Random springs in a harmonic stacked kagome lattice: the zero-point energy

Atoms of mass 1 on the infinite stacked kagome lattice (kagome layers directly above one another) have one displacement x each. A site has 4 in-plane bonds and 2 interlayer bonds. A bond costs ½K(x_i − x_j)², with K = 1 (in-plane) and 2 (interlayer). Independently, with probability 1/3, each bond has its stiffness multiplied by 9.
Bound the quantum ground-state energy per atom, e, with ħ = 1.

Bounds and ranges, including those in percent, are rounded outwards (lower ends down, upper ends up). Gaps and other percentages come from the printed bounds.

Let ξ = 1 or 9 be the factor on a bond's stiffness, so that ξ_k = ⟨ξᵏ⟩ = 11/3, 83/3, 731/3, 6563/3, 59051/3. With D the force-constant matrix in mass-weighted coordinates, e = ½ tr √D per atom. This is 1.3726 to 1.3727 if every ξ = 1, and 4.1178 to 4.1180 if every ξ = 9. It is jointly concave in the ξ's and, as a trace norm, jointly convex in their square roots. By Jensen's inequality, the uniform crystal with ξ = 11/3 gives e ≤ 2.629, and that with ξ = 25/9 = ⟨√ξ⟩² gives e ≥ 2.287. The latter is also the energy of two pure domains, up to rounding.

At most μ₀ = 1 mode per atom can have ω > 0. The moments μ_k = tr Dᵏ per atom are sums over closed walks on the springs. Staying on one has the weight K(1/m_i + 1/m_j), and stepping to another at the same atom ±K/m. Using one bond j times brings a factor ξ_j:
μ₁ = 8ξ₁ = 88/3
μ₂ = 24ξ₂ + 52ξ₁² = 12268/9
μ₃ = 80ξ₃ + 456ξ₁ξ₂ + 260ξ₁³ = 2121364/27
μ₄ = 288ξ₄ + 1984ξ₁ξ₃ + 972ξ₂² + 4696ξ₁²ξ₂ + 952ξ₁⁴ = 410302972/81
μ₅ = 1088ξ₅ + 8800ξ₁ξ₄ + 8600ξ₂ξ₃ + 25640ξ₁²ξ₃ + 25020ξ₁ξ₂² + 32160ξ₁³ξ₂ + 2600ξ₁⁵ ≈ 3.497836×10⁸

Now 2e sums ω over the modes, and μ_k sums ω²ᵏ. By Hölder's inequality, e ≤ ½√(μ₀μ₁) ≤ 2.7081 and e ≥ ½√(μ₁³/μ₂) ≥ 2.1515. Polynomials that are nonnegative for ω ≥ 0 and have no odd power beyond ω, summed over the modes, do better:
(ω − 4)²(ω − 8)²(ω² + 24ω + 176) = ω⁶ − 192ω⁴ + 19200ω² − 110592ω + 180224 ≥ 0, so 221184e ≤ 180224μ₀ + 19200μ₁ − 192μ₂ + μ₃, or e ≤ 2.5331.
ω(ω − 5)²(ω − 8)²(209ω³ + 5434ω² + 50441ω + 175760) = 209ω⁸ − 38802ω⁶ + 2673089ω⁴ − 102084800ω² + 281216000ω ≥ 0, so 562432000e ≥ 102084800μ₁ − 2673089μ₂ + 38802μ₃ − 209μ₄, or e ≥ 2.3837.

Such polynomials with n double roots need the moments up to μ_2n, and the best roots are Gauss nodes. The moments are exact, from an expansion in the fluctuations of ξ with the listed number of terms.
n | μ_2n/μ_(2n−1) | terms | e ≥ | e ≤ | gap/upper bound | seconds from n − 1 to n
2 | 64.5 | 246 | 2.388 | 2.533 | 5.7% | 0.004
3 | 72.4 | 2924 | 2.454 | 2.509 | 2.2% | 0.01
4 | 77.2 | 33601 | 2.4786 | 2.5026 | 0.96% | 0.1
5 | 80.5 | 378263 | 2.4883 | 2.5005 | 0.49% | 2
In all, 2.4883 ≤ e ≤ 2.5005.

The random mixture lies 8.7% to 9.4% above two pure domains. At other probabilities, with n = 4:
probability | μ₁ | μ₂ | e ≥ | e ≤ | excess over domains
0.1 | 14.4 | 384.48 | 1.7173 | 1.7422 | 4.2% to 5.8%
0.25 | 24 | 972 | 2.2196 | 2.2455 | 7.7% to 9.1%
0.5 | 40 | 2284 | 2.9549 | 2.9728 | 7.6% to 8.3%
0.75 | 56 | 4012 | 3.5760 | 3.5868 | 4.2% to 4.6%
0.9 | 65.6 | 5248.48 | 3.9060 | 3.9145 | 1.6% to 1.9%